Choosing N-representability conditions beyond P, Q and G: 6 electrons in 6 orbitals of carbon suboxide with its C4–O5 bond stretched to 1.65 Å

Carbon suboxide (C₃O₂, SMILES O=C=C=C=O, with its heavy atoms numbered from the left), with its C4–O5 bond stretched from 1.16 to 1.65 Å. It lies along z. Bond lengths in Å: C2–C3, C3–C4 1.27. We keep 6 electrons in 6 localized RHF/6-31G* orbitals, and freeze the other 28. Filled in the mean field: 1 = σ(C4–O5), 2 = πx(C2–C3–C4), 3 = πy(C2–C3–C4). Empty: 4 = σ*(C4–O5), 5 = πx*(C3–C4), 6 = πy*(C3–C4).

H = Σ h_pq E_pq + ½ Σ (pq|rs)(E_pq E_rs − δ_qr E_ps), where E_pq = a_p†a_q + b_p†b_q, and a and b annihilate up and down electrons. Our bounds are for this finite model, defined by these rounded integrals, with h_pq = h_qp, (pq|rs) = (qp|rs) = (rs|pq) and all others zero. All energies are in millihartree.
h11 = −2546, h22 = −2386, h33 = −2386, h44 = −1718, h55 = −2185, h66 = −2185, h14 = −276, h25 = 70, h36 = 70
(11|11) = 653, (11|22) = 294, (11|33) = 294, (11|44) = 595, (11|55) = 461, (11|66) = 461, (22|22) = 458, (22|33) = 422, (22|44) = 249, (22|55) = 412, (22|66) = 387, (33|33) = 458, (33|44) = 249, (33|55) = 387, (33|66) = 412, (44|44) = 697, (44|55) = 393, (44|66) = 393, (55|55) = 515, (55|66) = 472, (66|66) = 515
(12|12) = 10, (13|13) = 10, (14|14) = 167, (15|15) = 45, (16|16) = 45, (23|23) = 18, (24|24) = 5, (25|25) = 99, (26|26) = 10, (34|34) = 5, (35|35) = 10, (36|36) = 99, (45|45) = 25, (46|46) = 25, (56|56) = 21
(11|14) = 36, (11|25) = −104, (11|36) = −104, (22|14) = 63, (22|25) = 46, (22|36) = 38, (33|14) = 63, (33|25) = 38, (33|36) = 46, (44|14) = −103, (44|25) = −80, (44|36) = −80, (55|14) = 96, (55|25) = −62, (55|36) = −51, (66|14) = 96, (66|25) = −51, (66|36) = −62
(12|15) = −19, (12|24) = 6, (12|45) = −14, (13|16) = −19, (13|34) = 6, (13|46) = −14, (14|25) = −32, (14|36) = −32, (15|24) = −12, (15|45) = 31, (16|34) = −12, (16|46) = 31, (23|26) = 4, (23|35) = 4, (23|56) = 13, (24|45) = −9, (25|36) = 80, (26|35) = 10, (26|56) = −6, (34|46) = −9, (35|56) = −6

How cheaply can we bound the energy E of the lowest singlet to within 0.2? The variational 2-RDM (two-electron reduced density matrix) lower bound, or bootstrap, is a semidefinite program. Its unknowns are the one- and two-body moments (expectation values), and it minimizes ⟨H⟩ under conditions that the true state meets. The moments that it finds, the minimizer, need not be those of any state. They can be taken real, and averaged over spin rotations and the changes of orbitals' signs that leave H unchanged. We start with the sum rules ⟨N⟩ = 6, ⟨E_pq N⟩ = 6⟨E_pq⟩ and ⟨S²⟩ = 0, and with ⟨O†O⟩ ≥ 0 for every O that removes two electrons (the P condition), adds two (Q) or moves one (G). At each step we try further conditions, going on to larger ones, up to a limit, if none gains much. We shortlist them by their results, and from that list keep the cheapest that meets the target, or else the cheapest that gains at least three quarters as much as the best.

For orbital 1, say, α1 = a1†a1, β1 = b1†b1, α1′ = 1 − α1, n1 = E11, m1 = 2 − n1, S1 is its spin, and z1, s1 and d1 project on zero, single and double occupation. A configuration lists the number of electrons in each orbital. The upper bound comes from a trial state, here the lowest singlet eigenvector, at −9169.460. Its main configurations, with their weights rounded down, are 222000 94.0%, 211011 1.5%, 022200 1.4%, 202020 0.85%, 220002 0.85%, 112110 0.20%. Numbers are computed in floating point unless they are called proved. Proved bounds are rounded outwards. Unproved energies and gains can be off by 1 in their last digit, as we round them so that they add up. Working uses the printed numbers, an expectation value given without working uses the unrounded moments, and a 0 may be a small number rounded.

Step 1. P, Q and G give −9175.093, which leaves a gap of 5.633. We show a few of the moments, rounded, in units of 10⁻⁴. We mostly pick ones that differ a lot from the trial state's, or that a test below depends on.
moment | meaning | trial state | minimizer
z1 | σ(C4–O5) empty | 172 | 203
m1m2 | holes in σ(C4–O5) times holes in πx(C2–C3–C4) | 38 | 176
m1m3 | holes in σ(C4–O5) times holes in πy(C2–C3–C4) | 38 | 176
S1·S5 | spin correlation of σ(C4–O5) and πx*(C3–C4) | 3 | 19
E41² | a pair from σ(C4–O5) to σ*(C4–O5) | −2446 | −2617
E12E54 | electrons from πx(C2–C3–C4) to σ(C4–O5) and from σ*(C4–O5) to πx*(C3–C4) | 225 | 345
E52E63 | electrons from πx(C2–C3–C4) to πx*(C3–C4) and from πy(C2–C3–C4) to πy*(C3–C4) | −2416 | −2686
Against the trial state, the minimizer changes the terms of H that move no electrons by +6.85. Among the others, it saves most on moving two electrons from πx(C2–C3–C4) and πy(C2–C3–C4) to πx*(C3–C4) and πy*(C3–C4) (−4.01), then a pair from σ(C4–O5) to σ*(C4–O5) (−2.86), then two electrons from σ(C4–O5) and πx(C2–C3–C4) to σ*(C4–O5) and πx*(C3–C4) (−1.41).
With K = n4 + n5 + n6 electrons excited, ⟨K(K − 1)⟩/⟨K⟩ would be 1 for double excitations alone. It is 1.06 in the trial state and 1.47 in the minimizer, whose excitations come in larger bunches.

Erdahl's T1 condition is ⟨O†O + OO†⟩ ≥ 0 for any sum O of products of three annihilators. The three-body terms cancel. T2 is like T1, but for products of a creator followed by two annihilators. The negative eigenvalues of the whole T1 matrix, over spin orbitals, add up to −1141 in those units, with most weight on products of the orbitals 145 (12%), 146 (12%), 144 (5%) and 235 (5%). Those of T2 add up to −5213, led by 1†14 (4%), 2†14 (4%), 3†14 (4%) and 4†14 (3%).

To find the numbered tests, we scan thousands of simple inequalities at the minimizer, and pick a few that it breaks, favouring short ones with a large estimated gain.

(1) This tests the amplitude for moving two electrons from πx(C2–C3–C4) and σ*(C4–O5) to σ(C4–O5) and πx*(C3–C4) with the T2 operators u = b1†a1a4, v = b2†a1a5 and w = b3†a1a6, writing (u,v) for ⟨u†v + vu†⟩.
(u,u) = ⟨α1β1′α4 + α1′β1α4′⟩ = ⟨½ m1 − z1 + ⅔ S1·S4⟩ = ½(430) − 203 + ⅔(−15) = 2
(v,v) = ⟨α1β2′α5 + α1′β2α5′⟩ = ⟨½ m1 − ¼ m1m2 − ¼ m1n5 + ¼ m2n5 + ⅓ S1·S2 + ⅓ S1·S5 + ⅓ S2·S5⟩ = ½(430) − ¼(176) − ¼(191) + ¼(676) + ⅓(−21) + ⅓(19) + ⅓(−151) ≈ 241
(w,w) = ⟨α1β3′α6 + α1′β3α6′⟩ = ⟨½ m1 − ¼ m1m3 − ¼ m1n6 + ¼ m3n6 + ⅓ S1·S3 + ⅓ S1·S6 + ⅓ S3·S6⟩ = ½(430) − ¼(176) − ¼(191) + ¼(676) + ⅓(−21) + ⅓(19) + ⅓(−151) ≈ 241
(u,v) = ⟨−a5†b1†b2a4⟩ = ⟨−⅓ E12E54 − ⅙ E52E14⟩ = −⅓(345) − ⅙(−244) ≈ −74
(u,w) = ⟨−a6†b1†b3a4⟩ = ⟨−⅓ E13E64 − ⅙ E63E14⟩ = −⅓(345) − ⅙(−244) ≈ −74
(v,w) = ⟨−a6†b2†b3a5⟩ = ⟨−⅓ E23E65 − ⅙ E63E25⟩ = −⅓(−395) − ⅙(591) ≈ 33
For O = 6u + v + w, (O,O) = 36(2) + 241 + 241 + 12(−74) + 12(−74) + 2(33) = −1156, which is impossible. The trial state gives 74.

(2) W = S1·S3 − 2 S1·S5 vanishes unless σ(C4–O5) has an unpaired electron. If only orbital 3 has one too, W ≥ −¾, and if only 5 has, W ≥ −½. If both have, W is −¼ in the quartet and ¼ ± ½√7 in the doublets. So, rounding down, W ≥ −(9/8) s1.
⟨(9/8) s1 + S1·S3 − 2 S1·S5⟩ = (9/8)(25) + (−21) − 2(19) ≈ −31, which is impossible. The trial state gives 40.

T2′ extends T2 by letting each of its two squares add its own single annihilators, on any of the same orbitals, to O. Braces limit O to some orbitals. Three sets in braces give the orbitals for each of O's three factors.
A condition's cost is its number of Lagrange multipliers: one for an equation or inequality, and r(r + 1)/2 for each spin block with r rows, which makes 2034 for P, Q and G. Its least eigenvalue is that of its matrix at the current minimizer, in the moments' units, with a row for each distinct product of operators. Its gain is the rise in the bound when we add it and solve again.
To search for good orbitals for a type of condition, we estimate the gains of many choices, solve with up to three of the most promising, and list the best. Other candidates may just take the orbitals of a numbered test. In all we solve with 10 conditions, and list 6.
condition | cost | least eigenvalue | gain
(1) with any coefficients | 6 | −33 | 1.602
T1 on {4}{1,4}{2,4,5} | 31 | −36 | 0.586
T1 on {1,4,5} | 37 | −25 | 0.234
T2′ on {2,3}†{1}{4} | 81 | −12 | 0.134
T2 on {1}†{1,4}{2,5,6} | 99 | −35 | 0.809
(2) for every choice of orbitals | 120 | – | 0.227
We keep (1) with any coefficients, and the gap falls to 4.031.

Step 2.
moment | meaning | trial state | minimizer
m1m2 | holes in σ(C4–O5) times holes in πx(C2–C3–C4) | 38 | 174
m1m3 | holes in σ(C4–O5) times holes in πy(C2–C3–C4) | 38 | 174
m1n4 | holes in σ(C4–O5) times electrons in σ*(C4–O5) | 668 | 776
m2n5 | holes in πx(C2–C3–C4) times electrons in πx*(C3–C4) | 576 | 658
E41E52 | electrons from σ(C4–O5) to σ*(C4–O5) and from πx(C2–C3–C4) to πx*(C3–C4) | 590 | 858
⟨K(K − 1)⟩/⟨K⟩ is 1.43, against 1.06 in the trial state.

The negative eigenvalues of T1 add up to −711, led by 145 (12%), 146 (12%), 114 (10%) and 144 (6%). Those of T2 add up to −4009, led by 2†14 (4%), 3†14 (4%), 1†15 (3%) and 1†16 (3%).

(3) X = m1 − n4, or 2 less the electrons in σ(C4–O5) and σ*(C4–O5), takes integer values, so X² ≥ X.
⟨X⟩ = ⟨m1 − n4⟩ = 453 − 399 = 54
⟨X²⟩ = ⟨m1 + n4 + 2 z1 + 2 d4 − 2 m1n4⟩ = 453 + 399 + 2(195) + 2(166) − 2(776) = 22
⟨½X(X − 1)⟩ = ½(22) − ½(54) = −16, which is impossible. The trial state gives 18.1.

(4) This tests the amplitude for moving a pair from σ(C4–O5) to πx*(C3–C4) with the T2′ operators u = n5a1, v = m2a1 and w = E15a5.
(u,u) = ⟨n5 + 2 d5⟩ = 452 + 2(124) = 700
(v,v) = ⟨m2 + 2 z2⟩ = 425 + 2(99) = 623
(w,w) = ⟨1 − ½ m1 − n5 + d5 + ½ m1n5⟩ = 10000 − ½(453) − 452 + 124 + ½(207) = 9549
(u,v) = ⟨m2n5⟩ = 658
(u,w) = ⟨−E51²⟩ = 874
(v,w) = 0
For O = 12u − 12v − w, (O,O) = 144(700) + 144(623) + 9549 − 288(658) − 24(874) + 24(0) = −10419, which is impossible. The trial state gives 1989.

We can ask that a few orbitals have a positive reduced density matrix, with only the electron numbers and spins that the other orbitals can complete. Its higher moments are new unknowns, shared with any other condition on those orbitals. A density matrix has a row for each allowed state. Higher moments are chosen to make the least eigenvalue as large as possible, even where kept conditions share them.
We solve with 11 conditions, and list 7.
condition | cost | least eigenvalue | gain
(3) for every choice of orbitals | 15 | – | 0.196
density matrix of {1,4} | 15 | −2.1 | 0.196
T2 on {2,3,5}†{1}{4} | 27 | −10 | 0.026
T1 on {1,4,5} | 37 | −20 | 0.350
T1 on {4}{1,5,6}{1,5,6} | 51 | −34 | 1.447
T2 on {1}†{1,4}{2,5,6} | 99 | −14 | 0.013
density matrix of {1,2,5} | 105 | −1.7 | 0.148
The last addition has raised the gain of T1 on {1,4,5} from 0.234 to 0.350. We keep T1 on {4}{1,5,6}{1,5,6}, and the gap falls to 2.584.

Step 3.
moment | meaning | trial state | minimizer
m1m2 | holes in σ(C4–O5) times holes in πx(C2–C3–C4) | 38 | 142
m1m3 | holes in σ(C4–O5) times holes in πy(C2–C3–C4) | 38 | 142
n5n6 | electrons in πx*(C3–C4) times electrons in πy*(C3–C4) | 188 | 303
S2·S6 | spin correlation of πx(C2–C3–C4) and πy*(C3–C4) | 25 | 41
E52E63 | electrons from πx(C2–C3–C4) to πx*(C3–C4) and from πy(C2–C3–C4) to πy*(C3–C4) | −2416 | −2527
⟨K(K − 1)⟩/⟨K⟩ is 1.35, against 1.06 in the trial state.

The negative eigenvalues of T1 add up to −588, led by 145 (9%), 146 (9%), 235 (7%) and 236 (7%). Those of T2 add up to −2643, led by 5†36 (4%), 6†25 (4%), 5†25 (3%) and 6†36 (3%).

(5) This tests the amplitude for moving a pair from πx*(C3–C4) to πy*(C3–C4) with the T2 operators u = E62a5, v = E65a2, w = E52a6 and x = E56a2.
(u,u) = ⟨n5 − ½ m2n5 + ½ m2n6 − ½ n5n6 − 2 S2·S6⟩ = 1
(v,v) = ⟨n5 − ½ m2n5 + ½ m2n6 − ½ n5n6 − 2 S5·S6⟩ = 168
(w,w) = ⟨n6 + ½ m2n5 − ½ m2n6 − ½ n5n6 − 2 S2·S5⟩ = 749
(x,x) = ⟨n6 + ½ m2n5 − ½ m2n6 − ½ n5n6 − 2 S5·S6⟩ = 566
(u,v) = ⟨−½ n5 + ¼ m2n5 − ¼ m2n6 + ¼ n5n6 − S2·S5 + S2·S6 + S5·S6⟩ = 91
(u,w) = ⟨−½ E65²⟩ = −35
(u,x) = ⟨−½ E65²⟩ = −35
(v,w) = ⟨−½ E65²⟩ = −35
(v,x) = ⟨E65²⟩ = 69
(w,x) = ⟨−½ n6 − ¼ m2n5 + ¼ m2n6 + ¼ n5n6 + S2·S5 − S2·S6 + S5·S6⟩ = −458
For O = 5u − 2v + w + x, (O,O) = 25(1) + 4(168) + 749 + 566 − 20(91) + 10(−35) + 10(−35) − 4(−35) − 4(69) + 2(−458) = −1560, which is impossible. The trial state gives 1076. Mixing in 1560/2636 ≈ 59% of the trial state would repair it, so alone it can close at most that much of the gap.

We solve with 20 conditions, and list 12.
condition | cost | least eigenvalue | gain
(5) alone | 1 | – | 0.117
T2 on {5}†{3,6}{3,6} | 11 | −16 | 0.078
T2′ on {5}†{3}{6} | 37 | −14 | 0.068
T1 on {1,4,6} | 37 | −5.3 | 0.009
T1 on {1}{2,3}{5,6} | 46 | −9.3 | 0.265
T2 on {5,6}†{2}{5,6} | 46 | −20 | 0.128
T2 on {5,6}†{2}{2,5,6} | 65 | −21 | 0.136
T1 on {1,2}{2,3}{5,6} | 126 | −12 | 0.277
T1 on {1,4,5,6} | 220 | −10 | 0.286
T2 on {5,6}†{2,6}{2,3,5} | 308 | −22 | 0.186
density matrices of {1,3,6}, {2,5,6} and {3,5,6} | 315 | −1.5 | 0.282
T1 on {5,6}{1,2,3}{1,4,5,6} | 686 | −20 | 0.653
We keep T1 on {5,6}{1,2,3}{1,4,5,6}, and the gap falls to 1.931.

Step 4.
moment | meaning | trial state | minimizer
m1n5 | holes in σ(C4–O5) times electrons in πx*(C3–C4) | 74 | 124
m3n6 | holes in πy(C2–C3–C4) times electrons in πy*(C3–C4) | 576 | 639
n5n6 | electrons in πx*(C3–C4) times electrons in πy*(C3–C4) | 188 | 266
E61² | a pair from σ(C4–O5) to πy*(C3–C4) | −581 | −678
E52E63 | electrons from πx(C2–C3–C4) to πx*(C3–C4) and from πy(C2–C3–C4) to πy*(C3–C4) | −2416 | −2531
Against the trial state, the minimizer changes the terms of H that move no electrons by +3.74. Among the others, it saves most on moving two electrons from πx(C2–C3–C4) and πy(C2–C3–C4) to πx*(C3–C4) and πy*(C3–C4) (−1.96), then two electrons from σ(C4–O5) and πx(C2–C3–C4) to σ*(C4–O5) and πx*(C3–C4) (−0.70), then two electrons from σ(C4–O5) and πy(C2–C3–C4) to σ*(C4–O5) and πy*(C3–C4) (−0.70).

The negative eigenvalues of T1 add up to −214, led by 145 (8%), 146 (8%), 255 (8%) and 366 (8%). Those of T2 add up to −1088, led by 1†15 (3%), 1†16 (3%), 1†14 (3%) and 5†36 (3%).

(6) This tests the amplitude for moving a pair from σ(C4–O5) to πy*(C3–C4) with the T2′ operators u = n6a1, v = m3a1, w = E16a3 and x = E16a6.
(u,u) = ⟨n6 + 2 d6⟩ = 677
(v,v) = ⟨m3 + 2 z3⟩ = 621
(w,w) = ⟨m3 − ½ m1m3 + ½ m1n6 − ½ m3n6 − 2 S1·S6⟩ = 111
(x,x) = ⟨1 − ½ m1 − n6 + d6 + ½ m1n6⟩ = 9525
(u,v) = ⟨m3n6⟩ = 639
(u,w) = ⟨−½ E31E61⟩ = −8
(u,x) = ⟨−E61²⟩ = 678
(v,w) = ⟨½ E31E61⟩ = 8
(v,x) = 0
(w,x) = ⟨−½ E63 + ½ E63n6 + ½ E63m1 − ½ E61E13⟩ = 203
For O = 13u − 13v + 3w − x, (O,O) = 169(677) + 169(621) + 9(111) + 9525 − 338(639) + 78(−8) − 26(678) − 78(8) + 26(0) − 6(203) = −6190, which is impossible. The trial state gives 2340. So alone it can close at most 6190/8530 ≈ 73% of the gap.

Doublet or quartet limits O to that spin. A triangle inequality says that the probabilities of an occupation pattern on three spin orbitals and of its opposite have a nonnegative sum.
We solve with 24 conditions, and list 12.
condition | cost | least eigenvalue | gain
(6) alone | 1 | – | 0.012
T2 on {2,5}†{3}{3,6} | 24 | −3.1 | 0.002
T1 on {1,3,4,6} | 220 | −12 | 0.065
T1 on {1,4,5,6} | 220 | −3.2 | 0.060
T2′ on {1,3,4}†{1}{4,6} | 231 | −3.1 | 0.008
density matrices of {1,2,5}, {1,3,6} and {3,4,6} | 315 | −0.88 | 0.106
all triangle inequalities | 440 | 0.86 | 0.000
T1 on {1,3,4,5,6} | 875 | −13 | 0.168
T2 on {1,3,6}†{2,5}{1,3,4,6} | 1476 | −8.5 | 0.088
density matrices of {1,3,4,6} and {1,4,5,6} | 1720 | −0.56 | 0.667
all of T1 | 2695 | −20 | 0.661
quartet T2 | 4095 | −15 | 0.627
We keep the density matrices of {1,3,4,6} and {1,4,5,6}, and the gap falls to 1.264.

Step 5.
moment | meaning | trial state | minimizer
d5 | πx*(C3–C4) doubly occupied | 104 | 113
m2 | holes in πx(C2–C3–C4) | 391 | 418
n6 | electrons in πy*(C3–C4) | 409 | 440
E52m1 | an electron from πx(C2–C3–C4) to πx*(C3–C4), times holes in σ(C4–O5) | −34 | −53
E52E63 | electrons from πx(C2–C3–C4) to πx*(C3–C4) and from πy(C2–C3–C4) to πy*(C3–C4) | −2416 | −2498

The negative eigenvalues of T1 add up to −71, led by 124 (19%), 145 (10%), 134 (9%) and 125 (8%). Those of T2 add up to −370, led by 5†14 (7%), 5†25 (7%), 1†12 (6%) and 1†15 (6%).

(7) This tests the amplitude for moving an electron from πx(C2–C3–C4) to πx*(C3–C4) with the T2 operators u = b5†a2a5, v = b1†a1a2, w = b1†a1a5 and x = b3†a2a3.
(u,u) = ⟨α2α5β5′ + α2′α5′β5⟩ = ⟨½ n5 − d5 + ⅔ S2·S5⟩ = 11
(v,v) = ⟨α1β1′α2 + α1′β1α2′⟩ = ⟨½ m1 − z1 + ⅔ S1·S2⟩ = 16
(w,w) = ⟨α1β1′α5 + α1′β1α5′⟩ = ⟨½ m1 − z1 + ⅔ S1·S5⟩ = 33
(x,x) = ⟨α2α3β3′ + α2′α3′β3⟩ = ⟨½ m3 − z3 + ⅔ S2·S3⟩ = 82
(u,v) = ⟨a1†b5†b1a5⟩ = ⟨−⅔ S1·S5⟩ = −5
(u,w) = ⟨−a1†b5†b1a2⟩ = ⟨⅙ E52m1 − ⅓ E51E12⟩ = −11
(u,x) = ⟨−a3†b5†b3a5⟩ = ⟨⅔ S3·S5⟩ = 19
(v,w) = ⟨−a5†a2α1′ + a5†a2β1′⟩ = ⟨⅙ E52m1 − ⅓ E51E12⟩ = −11
(v,x) = ⟨a1†b3†b1a3⟩ = ⟨−⅔ S1·S3⟩ = 12
(w,x) = 0
For O = 6u + 4v + 3w − 2x, (O,O) = 36(11) + 16(16) + 9(33) + 4(82) + 48(−5) + 36(−11) − 24(19) + 24(−11) − 16(12) − 12(0) = −271, which is impossible. The trial state gives 335.

Three-positivity is ⟨O†O⟩ ≥ 0 for every O with terms of degree one and three, with the three-body moments as new unknowns.
We solve with 16 conditions, and list 12.
condition | cost | least eigenvalue | gain
(7) with any coefficients | 10 | −4.1 | 0.010
density matrices of {1,2,3}, {1,2,4}, {1,2,5} and {1,2,6} | 420 | −0.19 | 0.012
all triangle inequalities | 440 | 2.8 | 0.000
density matrix of {1,2,4,5} | 860 | −0.39 | 0.384
three-positivity on {1,2,5} | 1094 | −0.64 | 0.003
T2 on {1,2,3,5} | 2380 | −5.2 | 0.015
all of T1 | 2695 | −9.1 | 0.256
three-positivity on {1,2,4,5} | 5732 | −7.4 | 0.314
T2 on {1,2,3,4,5,6}†{1,2,5}{1,2,4,5,6} | 9486 | −13 | 0.195
T2 on {1,2,4,5,6}†{1,2,3,4,5,6}{1,2,3,4,5,6} | 19140 | −14 | 0.475
three-positivity on {1,2,4,5,6} | 21330 | −8.3 | 0.473
all of T2′ | 30201 | −24 | 1.113
We keep all of T2′, and the gap falls to 0.151.

These five additions cost 32664, and meet the target. Leaving out each addition in turn would lose 0.000, 0.000, 0.000, 0.012 and 1.113. So the density matrices of {1,3,4,6} and {1,4,5,6}, the costliest that the target can spare, could now be dropped, which would save 1720 and leave a gap of 0.163. For comparison, P, Q and G would leave 1.288 with all of T1 at a cost of 2695, or 0.163 with all of T2′ at a cost of 30201.

For the conditions that we kept, the Lagrange multipliers write H as a constant plus terms with nonnegative expectation values (a sum-of-squares certificate, too long to print). Rounding them and the trial state, checking in exact arithmetic and rounding the result outwards proves −9169.611 ≤ E ≤ −9169.459.
Evaluating the certificate in the trial state shows where the remaining gap is, rounded so as to add up: 0.001 in P, 0.059 in G, 0.010 in the density matrices of {1,3,4,6} and {1,4,5,6} and 0.081 in all of T2′. The other conditions have under 0.001 each.